Single positivity conditions for spinless fermions on a graph of five sites and five bonds

The c are fermion operators, and n = c†c. There are N particles. Enclose the lowest eigenvalue E₀ of
  (a) H = 4n₁n₂ + 6n₁n₃ + 6n₂n₃ + 6n₃n₄ + 4n₄n₅ − (c†₁c₂ − c†₁c₃ − c†₂c₃ + c†₃c₄ + c†₄c₅ + h.c.); N = 2
  (b) H = 3n₁n₂ + 3n₁n₃ + 4n₂n₃ + 4n₃n₄ + 4n₄n₅ − (c†₁c₂ + c†₁c₃ + c†₂c₃ + c†₃c₄ + c†₄c₅ + h.c.); N = 2

Bounds are rounded outwards (lower ones down, upper ones up). Percentages come from the rounded numbers as printed.

(a) H is unchanged by complex conjugation and the site permutation (1 2). Average the ground state over the group that these generate, and write ≃ between operators that then have equal means. Then H ≃ −2c†₁c₂ + 4c†₁c₃ − 2c†₃c₄ − 2c†₄c₅ + 4n₁n₂ + 12n₁n₃ + 6n₃n₄ + 4n₄n₅. The aim is to write this as a constant plus positive multiples of operators P with ⟨P⟩ ≥ 0. Below, |A|² is A†A. The standard conditions D, Q and G are A†A for A made of cc, c†c† and c†c, while T1 and T2 are A†A + AA† for ccc and c†cc.

With inequalities on single sites and bonds, the operators are
  P₁ = 2 − Σn ≃ 2 − 2n₁ − n₃ − n₄ − n₅ (mean 0)
  P₂ = n₁n₂ (D)
  P₃ = |n₁(1 − n₂) − c†₁c₂|² = n₁ + n₂ − 2n₁n₂ − (c†₁c₂ + h.c.) ≃ 2n₁ − 2c†₁c₂ − 2n₁n₂
  P₄ = n₁n₃ (D)
  P₅ = (1 − n₁)(1 − n₃) = 1 − n₁ − n₃ + n₁n₃ (Q)
  P₆ = |n₁(1 − n₃) + c†₁c₃|² = n₁ + n₃ − 2n₁n₃ + (c†₁c₃ + h.c.) ≃ n₁ + n₃ + 2c†₁c₃ − 2n₁n₃
  P₇ = n₃n₄ (D)
  P₈ = (1 − n₃)(1 − n₄) = 1 − n₃ − n₄ + n₃n₄ (Q)
  P₉ = |n₃(1 − n₄) − c†₃c₄|² = n₃ + n₄ − 2n₃n₄ − (c†₃c₄ + h.c.) ≃ n₃ + n₄ − 2c†₃c₄ − 2n₃n₄
  P₁₀ = n₄n₅ (D)
  P₁₁ = |n₄(1 − n₅) − c†₄c₅|² = n₄ + n₅ − 2n₄n₅ − (c†₄c₅ + h.c.) ≃ n₄ + n₅ − 2c†₄c₅ − 2n₄n₅
  P₁₂ = |n₄(1 − n₅) − 2c†₄c₅|² = n₄ + 4n₅ − 5n₄n₅ − (2c†₄c₅ + h.c.) ≃ n₄ + 4n₅ − 4c†₄c₅ − 5n₄n₅
Then 5H ≃ 7P₁ + 30P₂ + 5P₃ + 74P₄ + 6P₅ + 10P₆ + 38P₇ + 2P₈ + 5P₉ + 31P₁₀ + 3P₁₁ + P₁₂ − 22, so E₀ ≥ −22/5 = −4.4.

Allowing triangles too, the new operators are
  P₁₃ = Σn − 2 ≃ −2 + 2n₁ + n₃ + n₄ + n₅ (mean 0)
  P₁₄ = (1 − n₄)(1 − n₅) = 1 − n₄ − n₅ + n₄n₅ (Q)
  P₁₅ = |c†₁ + c†₂ − c†₃|² = 3 − n₁ − n₂ − n₃ − (c†₁c₂ − c†₁c₃ − c†₂c₃ + h.c.) ≃ 3 − 2n₁ − n₃ − 2c†₁c₂ + 4c†₁c₃
Then H ≃ 4P₂ + 12P₄ + 7P₇ + P₈ + P₉ + 4P₁₀ + P₁₁ + P₁₃ + 2P₁₄ + P₁₅ − 4, so E₀ ≥ −4.

For an upper bound, take the state (unnormalized; a ket lists its sites' occupations, and its own creation operators stand in the order of those sites):
  |10100⟩ + 6|10010⟩ + 7|10001⟩ + |01100⟩ + 6|01010⟩ + 7|01001⟩ − 2|00110⟩ − 6|00101⟩ − |00011⟩ on sites 1, 2, 3, 4 and 5, with ⟨c†₁c₂⟩ = 86/213, ⟨c†₁c₃⟩ = ⟨c†₂c₃⟩ = −18/71, ⟨c†₃c₄⟩ = 6/71, ⟨c†₄c₅⟩ = 32/71, ⟨n₁n₂⟩ = 0, ⟨n₁n₃⟩ = ⟨n₂n₃⟩ = ⟨n₄n₅⟩ = 1/213, ⟨n₃n₄⟩ = 4/213
This gives −2·(86/213) + 4·(−18/71) − 2·(6/71) − 2·(32/71) = −616/213 from the hopping and 16·(1/213) + 6·(4/213) = 40/213 from the interaction. So ⟨H⟩ = −192/71 ≤ −2.7042.

Hence −4 ≤ E₀ ≤ −2.7042, a gap of 45% of the energy that the trial state gains by hopping (2.892). Numerically (uncertified) E₀ ≈ −2.7103, so the lower bound has over 99% of the slack.

(b) H is unchanged by complex conjugation. Average the ground state over the group that this generates, and write ≃ between operators that then have equal means. Then H ≃ −2c†₁c₂ − 2c†₁c₃ − 2c†₂c₃ − 2c†₃c₄ − 2c†₄c₅ + 3n₁n₂ + 3n₁n₃ + 4n₂n₃ + 4n₃n₄ + 4n₄n₅.

With inequalities on single sites and bonds, the operators are
  P₁ = 2 − Σn (mean 0)
  P₂ = n₁n₂ (D)
  P₃ = |n₁(1 − n₂) − c†₁c₂|² = n₁ + n₂ − 2n₁n₂ − (c†₁c₂ + h.c.) ≃ n₁ + n₂ − 2c†₁c₂ − 2n₁n₂
  P₄ = n₁n₃ (D)
  P₅ = (1 − n₁)(1 − n₃) = 1 − n₁ − n₃ + n₁n₃ (Q)
  P₆ = |n₁(1 − n₃) − c†₁c₃|² = n₁ + n₃ − 2n₁n₃ − (c†₁c₃ + h.c.) ≃ n₁ + n₃ − 2c†₁c₃ − 2n₁n₃
  P₇ = n₂n₃ (D)
  P₈ = (1 − n₂)(1 − n₃) = 1 − n₂ − n₃ + n₂n₃ (Q)
  P₉ = |n₂(1 − n₃) − c†₂c₃|² = n₂ + n₃ − 2n₂n₃ − (c†₂c₃ + h.c.) ≃ n₂ + n₃ − 2c†₂c₃ − 2n₂n₃
  P₁₀ = n₃n₄ (D)
  P₁₁ = (1 − n₃)(1 − n₄) = 1 − n₃ − n₄ + n₃n₄ (Q)
  P₁₂ = |n₃(1 − n₄) − c†₃c₄|² = n₃ + n₄ − 2n₃n₄ − (c†₃c₄ + h.c.) ≃ n₃ + n₄ − 2c†₃c₄ − 2n₃n₄
  P₁₃ = n₄n₅ (D)
  P₁₄ = |n₄(1 − n₅) − c†₄c₅|² = n₄ + n₅ − 2n₄n₅ − (c†₄c₅ + h.c.) ≃ n₄ + n₅ − 2c†₄c₅ − 2n₄n₅
  P₁₅ = |n₄(1 − n₅) − 2c†₄c₅|² = n₄ + 4n₅ − 5n₄n₅ − (2c†₄c₅ + h.c.) ≃ n₄ + 4n₅ − 4c†₄c₅ − 5n₄n₅
Then 5H ≃ 7P₁ + 25P₂ + 5P₃ + 22P₄ + 3P₅ + 5P₆ + 27P₇ + 3P₈ + 5P₉ + 28P₁₀ + 2P₁₁ + 5P₁₂ + 31P₁₃ + 3P₁₄ + P₁₅ − 22, so E₀ ≥ −22/5 = −4.4.

Allowing triangles too, the new operators are
  P₁₆ = Σn − 2 (mean 0)
  P₁₇ = (1 − n₄)(1 − n₅) = 1 − n₄ − n₅ + n₄n₅ (Q)
  P₁₈ = |c†₁ + c†₂ + c†₃|² = 3 − n₁ − n₂ − n₃ − (c†₁c₂ + c†₁c₃ + c†₂c₃ + h.c.) ≃ 3 − n₁ − n₂ − n₃ − 2c†₁c₂ − 2c†₁c₃ − 2c†₂c₃
Then H ≃ 3P₂ + 3P₄ + 4P₇ + 5P₁₀ + P₁₁ + P₁₂ + 4P₁₃ + P₁₄ + P₁₆ + 2P₁₇ + P₁₈ − 4, so E₀ ≥ −4.

For an upper bound, take the state:
  |10100⟩ + 5|10010⟩ + 6|10001⟩ + |01100⟩ + 5|01010⟩ + 6|01001⟩ + 2|00110⟩ + 5|00101⟩ + |00011⟩ on sites 1, 2, 3, 4 and 5, with ⟨c†₁c₂⟩ = 31/77, ⟨c†₁c₃⟩ = ⟨c†₂c₃⟩ = 20/77, ⟨c†₃c₄⟩ = 15/154, ⟨c†₄c₅⟩ = 5/11, ⟨n₁n₂⟩ = 0, ⟨n₁n₃⟩ = ⟨n₂n₃⟩ = ⟨n₄n₅⟩ = 1/154, ⟨n₃n₄⟩ = 2/77
This gives −2·(31/77) − 4·(20/77) − 2·(15/154) − 2·(5/11) = −227/77 from the hopping and 11·(1/154) + 4·(2/77) = 27/154 from the interaction. So ⟨H⟩ = −61/22 ≤ −2.7727.

Hence −4 ≤ E₀ ≤ −2.7727, a gap of 42% of the energy that the trial state gains by hopping (2.948). Numerically E₀ ≈ −2.7822, so the lower bound has over 99% of the slack.